Spin-polarized electrons in the n = 2 Landau level at ν = 1/7 with Thomas–Fermi repulsion: bounds in the thermodynamic limit

Spin-polarized electrons are restricted to the n = 2 Landau level of the infinite plane, at filling ν = 1/7. In units of the magnetic length ℓ and e²/ℓ, the potential's Fourier transform is 2πf(q)/q with f = q/(2 + q), the level's form factor is F(q) exp(−q²/4) with F = 1 − q² + (1/8) q⁴, and a uniform background cancels the q = 0 term. Bound e, the least energy per particle of a translation-invariant state.

Bounds are rounded outwards (lower ones down, upper ones up). Gaps come from the printed numbers.

A full level has the exchange energy −X, with X = ½∫ f F² exp(−q²/2) dq ≈ 0.115415 (rounded up), and uniform Hartree–Fock has e₀ = −νX ≈ −0.01649. Fourier components b_G of the local filling add Σ b_G² U(G)/(2ν), where U is the direct minus the exchange potential. These periodic states (the crystals are triangular), averaged over translations, bound e from above. Each shows its first shells with |b_G| > 0.002, with U at the unrounded G, and r collects the other shells and the rounding.
Stripes of wave number 1.05, G ≈ 1.05, 2.10, 3.15: e₀ + (7/2)·[2·0.138²·(−0.041) + 2·0.124²·(−0.016) + 2·0.103²·(−0.018) + r] ≤ −0.025, with r ≈ −0.0002.
Electron crystal, G ≈ 1.02, 1.76, 2.04: e₀ + (7/2)·[6·0.110²·(−0.041) + 6·0.066²·(−0.009) + 6·0.051²·(−0.014) + r] ≤ −0.02913, with r ≈ −0.000182.
Two-electron bubbles, G ≈ 0.72, 1.25, 1.44: e₀ + (7/2)·[6·0.109²·(−0.011) + 6·0.059²·(−0.031) + 6·0.041²·(−0.018) + r] ≤ −0.023, with r ≈ −0.0004.
Three-electron bubbles, G ≈ 0.59, 1.02, 1.18: e₀ + (7/2)·[6·0.109²·0.027 + 6·0.058²·(−0.041) + 6·0.039²·(−0.035) + r] ≤ −0.015, with r ≈ −0.0004.

The pair projector on relative angular momentum m has the Fourier transform 4π L_m(q²) exp(−q²/2), with Laguerre's L_m. A positive-definite interaction costs at least its Hartree energy less its self-energy, which for that projector is ν − (−1)^m per particle. Pairs with even m don't occur, so their energies can be changed freely, and the others can be lowered. So add any pair energies w_m with w_m ≤ 0 for odd m and P(q) = f F² + 2q Σ w_m L_m(q²) ≥ 0 for q ≥ 0. Then e ≥ −X − (6/7) Σ_even w_m + (8/7) Σ_odd w_m.
With w₀, …, w₆ = −0.04623, −0.00084, −0.02692, −0.00726, −0.03863, −0.00514, 0.00001, Σ w_m L_m(x) = −0.12501 + 0.25662 x − 0.33173 x²/2! + 0.21298 x³/3! − 0.06418 x⁴/4! + 0.00508 x⁵/5! + 0.00001 x⁶/6!, at x = q². An exact root count shows P ≥ 0, with local minima of 2.3×10⁻⁵ at q ≈ 1.12, 0.00015 at q ≈ 2.26 and 0.0076 at q ≈ 3.62. So e ≥ −0.115415 + (−6/7)·(−0.11177) + (8/7)·(−0.01324) ≥ −0.03475.
With w₀, …, w₈ = −0.05685, −0.00729, −0.0327, −0.01133, −0.04224, −0.00755, −0.00213, −0.00059, 0.00001, Σ w_m L_m(x) = −0.16067 + 0.33022 x − 0.43969 x²/2! + 0.31848 x³/3! − 0.13189 x⁴/4! + 0.03216 x⁵/5! − 0.00598 x⁶/6! + 0.00051 x⁷/7! + 0.00001 x⁸/8!, at x = q². An exact root count shows P ≥ 0, with local minima of 1.4×10⁻⁵ at q ≈ 1.06, 0.00014 at q ≈ 2.04, 0.0023 at q ≈ 3.12 and 0.19 at q ≈ 4.40. So e ≥ −0.115415 + (−6/7)·(−0.13391) + (8/7)·(−0.02676) ≥ −0.03122.

The table gives nearly the best such bound, with w_m to six places, as more m are used, so its rows are separate certificates that can beat the more coarsely rounded working above. It also describes the dual optimum (uncertified): the rings where P = 0, which carry all its structure factor, and its pairs per particle in each channel, which would be 2/7 without correlations.
m ≤ | e ≥ | gap | first rings, q | pairs, m = 1, 3, … | time
0 | −0.11542 | 683% | – | – | 40 ms
2 | −0.11542 | 683% | – | – | 0.1 s
4 | −0.11542 | 683% | – | – | 0.1 s
6 | −0.03471 | 44% | 1.12, 2.26, 3.62 | 0, 0, 0 | 0.4 s
8 | −0.03117 | 16% | 1.06, 2.04, 3.13 | 0, 0, 0, 0 | 0.4 s
12 | −0.03053 | 11% | 1.02, 1.89, 2.78 | 0, 0, 0, 0 | 0.4 s
20 | −0.03053 | 11% | 1.02, 1.88, 2.72 | 0, 0, 0, 0 | 0.4 s
32 | −0.03050 | 11% | 1.02, 1.78, 2.11 | 0, 0, 0, 0 | 1 s
So −0.03050 ≤ e ≤ −0.02913, with the lower bound from the row m ≤ 32, whose own certificate isn't printed. Gaps are shares of e₀ − (−0.02913) = 0.01264, and include the trial state's error.

Other fillings, with m ≤ 20:
ν | e ≥ | e ≤ | best state tried
1/6 | −0.03457 | −0.03198 | electron crystal
1/4 | −0.04590 | −0.04177 | two-electron bubbles
1/3 | −0.05640 | −0.05013 | two-electron bubbles
2/5 | −0.06454 | −0.05662 | three-electron bubbles
1/2 | −0.07385 | −0.06648 | stripes of wave number 1